A bulk donor with Weyl spin–orbit coupling

In effective atomic units, H = ½p² + 0.6σ·p − 1/r, with Pauli matrices σ. Enclose E, the lowest level with total angular momentum J = 3/2, in the 3D continuum.

Bounds are rounded outwards (lower ones down, upper ones up), and each ε up to which W ≥ 0 is proved is rounded down. Gaps and percentages come from the printed numbers.

Without the attraction, H₀ has the lowest band ½p² − √((0.6p_x)² + (0.6p_y)² + (0.6p_z)²). Its minimum is at |p| = 0.6, where the energy is E₀ = −0.6²/2 = −0.18.

Absorbing the coupling into a matrix gauge field costs at most (0.36 + 0.36 + 0.36)/2, so the diamagnetic inequality gives E ≥ −0.5 − 0.54 = −1.04. Giving 0.225p² to the attraction puts its lowest level in this sector, n = 2, at −0.125/0.45. Then the band of H₀ − 0.225p² starts at −0.6²/1.1 = −18/55. Together, E ≥ −0.6051. From above, the trial function r e^(−λr) with nℓ = 2p has ⟨H⟩ = 0.5λ² − 0.5λ, and λ = 0.5 gives E ≤ −0.125.

To prove E ≥ ε, show that H − ε has no negative eigenvalue. For a share t of the kinetic energy, write H − ε = [t(p² + λ²)/2 − 1/r] + W. The bracket is diagonal in the Sturmians, which are Coulomb functions with the common exponent λ and ⟨1/r⟩ = 1, here times i^ℓ. Its entries are tλn − 1, with n = radial nodes + ℓ + 1, so only the first few are negative. If W ≥ 0, then W ≥ WP(PWP)⁻¹PW for any projector P (Aronszajn), and with P on a few Sturmians that leaves a finite matrix. For one function φ, with w = ⟨s, Wφ⟩ on each Sturmian s, the determinant changes sign, so that one negative eigenvalue is lifted, if ⟨φ, Wφ⟩ + Σw²/(tλn − 1) < 0. Sturmians left out of a table have w = 0.

Take t = 0.415, λ = 1 and ε = −0.519. Then the band of H₀ − 0.2075p² starts at −0.6²/1.17 = −4/13. That is at least ε + tλ²/2 = −0.3115, so W ≥ 0. For the single Sturmian φ with nℓ = 2p,
  Wφ = [1.17/r + 0.019 + 0.6σ·p]φ.
The table has each operator's element between s and φ at λ = 1. By scaling, w is their sum with the weights 0.019 and 0.6, plus 1.17 for s = φ.
s (nℓ) | overlap | σ·p | w | tλn − 1 | w²/(tλn − 1)
2p | 2 | 0 | 1.2080 | −0.17 | −8.5839
3p | −1 | 0 | −0.019000 | 0.245 | 0.00147
3d | 0 | −√5 | −1.3416 | 0.245 | 7.3465
The last column and ⟨φ, Wφ⟩ = 1.2080 add up to −0.028 < 0. That lifts the bracket's only negative entry, so E ≥ −0.519.

A mixture φ = Σ c·s does better, at t = 0.38, λ = 1 and ε = −0.488. Then the band of H₀ − 0.19p² starts at −0.6²/1.24 = −9/31. That covers ε + tλ²/2 = −0.298. With ⟨X⟩ for ⟨s, Xφ⟩ at λ = 1,
  w = ⟨s, Wφ⟩ = 0.62·n·c − 0.012⟨1⟩ + 0.6⟨σ·p⟩.
s (nℓ) | c | ⟨1⟩ | ⟨σ·p⟩ | w | tλn − 1 | w²/(tλn − 1)
2p | 15 | 30.00 | −22.36 | 4.824 | −0.24 | −96.96
3p | 0 | −13.42 | 0 | 0.1610 | 0.14 | 0.19
3d | 10 | 30.000 | −34.248 | −2.309 | 0.14 | 38.08
4p | −1 | −4.000 | 7.071 | 1.811 | 0.52 | 6.307
4d | 0 | −12.25 | 0 | 0.1470 | 0.52 | 0.042
5p | 0 | 2.121 | 0 | −0.02545 | 0.9 | 7.2e-4
5d | 0 | 0 | 3.240 | 1.944 | 0.9 | 4.199
Here Σ cw = 47.46 and the last column sums to −48.14. Their total is negative, so E ≥ −0.488.

Now P takes all Sturmians with n ≤ N. The upper bound is Rayleigh–Ritz's in the same shells, with its own λ, and both are checked in interval arithmetic.
N | functions | λ | t | lower | upper | gap/binding | seconds, given λ
2 | 1 | 1 | 0.415 | −0.518 | −0.12 | 1.3 | 0.009
3 | 3 | 1 | 0.392 | −0.4935 | −0.470 | 0.077 | 0.009
4 | 5 | 1 | 0.385 | −0.4862 | −0.4806 | 0.018 | 0.009
6 | 9 | 1 | 0.384 | −0.484526 | −0.48434 | 6.1e-4 | 0.009
8 | 13 | 1 | 0.384 | −0.4844790 | −0.4844744 | 1.5e-5 | 0.009
11 | 19 | 1 | 0.38 | −0.484477811 | −0.484477797 | 4.6e-8 | 0.008
The binding energy obeys 0.304477797 ≤ E₀ − E ≤ 0.304477811, and relative gaps use its lower end. The earlier lower bounds fall short of the best upper one by 182% (diamagnetic inequality), 40% (shared kinetic energy), 11% (one-function projection) and 1.2% (mixture).

Perturbation theory from −1/8 adds −0.9 (ℓ = 2) at second order. Its total, −1.025, is below the best lower bound by 178% of the binding energy.

At N = 8 and λ = 1, a small t leaves more Sturmians with tλn < 1, and a large t makes W ≥ 0 fail sooner:
t | 1/(tλ) | W ≥ 0 is proved up to ε = | lower
0.04 | 25.0 | −0.2075 | none found
0.1 | 10.0 | −0.2500 | none found
0.2 | 5.00 | −0.3250 | −0.484494
0.384 | 2.60 | −0.4843 | −0.4844790
0.69 | 1.45 | −0.9257 | −0.926

The best Ritz function's moments (uncertified), with the first trial's in brackets, are ⟨1/r⟩ ≈ 0.413 (0.250), ⟨r⟩ ≈ 2.88 (5.00) and ⟨σ·p⟩ ≈ −0.927 (0). The weights of ℓ = 1 and 2 are 0.5681 and 0.4319.

Other levels, bounded the same way:
sector | level | lower | upper | level − E ≥ | ≤
J = 1/2 | 1 | −0.89345 | −0.89343 | −0.40898 | −0.40895
J = 5/2 | 1 | −0.37600 | −0.37598 | 0.10847 | 0.10850

Varying a factor on the coupling:
factor | E₀ | binding at least | at most
0.3 | −0.0162 | 0.16507 | 0.16508
0.7 | −0.0882 | 0.24491 | 0.24492
1 | −0.18 | 0.30447 | 0.30448
1.4 | −0.3528 | 0.38164 | 0.38165